Temple and Lehmann bounds for a potential that changes its power in the p wave

In the continuum in three dimensions, H = −∇² + V(r) (ħ = 1, mass ½), with V(r) = 30(1 + r²)^(3/4). Bound the lowest level E with ℓ = 1, using N-term polynomials in r times r² e^(−3.5r) or in r² times r² e^(−2r²) as reduced radial functions. Errors are relative to the kinetic energy.

Bounds are rounded outwards (lower ones down, upper ones up), and Temple's parameter ρ is rounded down. Errors and the gap come from the printed numbers; errors marked "under" are worst cases, rounded up.

Temple's bound, E ≥ ⟨H⟩ − σ²/(ρ − ⟨H⟩) with σ² = ⟨H²⟩ − ⟨H⟩², follows from (H − E)(H − ρ) ≥ 0. It needs a ρ above ⟨H⟩ and no higher than the rest of this sector's spectrum. Interval arithmetic shows V + 2/r² ≥ 267.2212 + 0.177309/sinh²(0.3r) − 236.8296 sech²(0.3r). That Pöschl–Teller potential, a constant plus α²s(s − 1)/sinh²(αr) − α²b(b + 1) sech²(αr) with α = 0.3, s = 1.99 and b = 50.8, adds −α²(b − s − 2n)² to that constant for n nodes. It therefore has its second level at 267.2212 − (0.3·46.81)² ≈ 70.02, so take ρ = 70. For reference, node counting gives 52.8464435 < E < 52.8464437, with a kinetic energy near 11.1. The tables give the N-term Ritz upper bound, that state's variance and Temple bound, and Lehmann's lower bound. Brackets give errors from the middle of the node count's interval.

For u = r² e^(−3.5r), Hu/u = 14/r − 12.25 + 30(1 + r²)^(3/4). ⟨1/r⟩ = 7/4 = 1.75 and ⟨(1 + r²)^(3/4)⟩ ≈ 1.417103, so ⟨H⟩ ≈ 54.7631. The square is 196/r² − 343/r + 150.0625 + 900(1 + r²)^(3/2) + 840(1 + r²)^(3/4)/r − 735(1 + r²)^(3/4), so ⟨H²⟩ ≈ 800.33 − 600.25 + 150.06 + 1920.97 + 1886.90 − 1041.57 ≈ 3116.44 and σ² ≈ 117.44. Temple subtracts 117.44/15.237 ≈ 7.708.
With u normalized and ru added, the matrices of 1, H and H² are S ≈ [[1, 0.714286], [0.714286, 0.612245]], H ≈ [[54.7631, 38.9387], [38.9387, 35.5901]] and G ≈ [[3116.44, 2154.75], [2154.75, 2154.37]]. From the unrounded entries, Ritz's equation is λ² − 132.220λ + 4241.46 ≈ 0. Lehmann's bound, the best Temple bound in the span, is the root below ρ of det(G − ρH − λ(H − ρS)), here λ² − 196.721λ + 7261.63 ≈ 0.
N | Ritz | its σ² | its Temple bound | Lehmann
1 | 54.8 (18%) | 117.4 | 47.0 (53%) | 47.0 (53%)
2 | 54.8 (18%) | 110 | 47.5 (48%) | 49.2 (33%)
3 | 53.24 (3.5%) | 22.4 | 51.90 (8.5%) | 52.33 (4.7%)
4 | 52.97 (1.1%) | 19.0 | 51.85 (9.0%) | 52.46 (3.5%)
6 | 52.875 (0.26%) | 3.06 | 52.69 (1.4%) | 52.792 (0.49%)
8 | 52.8526 (0.055%) | 1.624 | 52.757 (0.81%) | 52.817 (0.27%)
At N = 8 (1.7 s), the Ritz state's innermost 1% of probability carries 69% of σ², and its outermost 1% carries 15%.

For u = r² e^(−2r²), Hu/u = 20 − 16r² + 30(1 + r²)^(3/4). ⟨r²⟩ = 5/8 = 0.625 and ⟨(1 + r²)^(3/4)⟩ ≈ 1.4318912, so ⟨H⟩ ≈ 52.95674. The square is 400 − 640r² + 256r⁴ + 900(1 + r²)^(3/2) + 1200(1 + r²)^(3/4) − 960r²(1 + r²)^(3/4), so ⟨H²⟩ ≈ 400.000 − 400.000 + 140.000 + 1904.186 + 1718.269 − 956.134 ≈ 2806.321 and σ² ≈ 1.905. Temple subtracts 1.905/17.04 ≈ 0.1118.
Adding r²u gives S ≈ [[1, 0.625], [0.625, 0.546875]], H ≈ [[52.9567, 33.6292], [33.6292, 32.3092]] and G ≈ [[2806.32, 1819.14], [1819.14, 1947.05]]. From the unrounded entries, Ritz's equation is λ² − 123.09371λ + 3712.4191 ≈ 0. Lehmann's is λ² − 134.37846λ + 4308.6424 ≈ 0.
N | Ritz | its σ² | its Temple bound | Lehmann
1 | 52.957 (1.0%) | 1.91 | 52.8449 (0.014%) | 52.8449 (0.014%)
2 | 52.8523 (0.053%) | 0.196 | 52.8408 (0.051%) | 52.8452 (0.011%)
3 | 52.846717 (0.0025%) | 0.0137 | 52.84591 (0.0048%) | 52.84610 (0.0031%)
4 | 52.846462 (0.00017%) | 0.00119 | 52.846392 (0.00046%) | 52.846394 (0.00045%)
6 | 52.846443751 (under 3×10⁻⁶%) | 0.0000147 | 52.84644289 (6.4×10⁻⁶%) | 52.84644289 (6.4×10⁻⁶%)
At N = 6 (1.4 s), the Ritz state's innermost 1% of probability carries 11% of σ², and its outermost 1% carries 43%.

With ρ = 70, the tables give at best 52.84644289 ≤ E ≤ 52.846443751, a gap of 7.8×10⁻⁶%.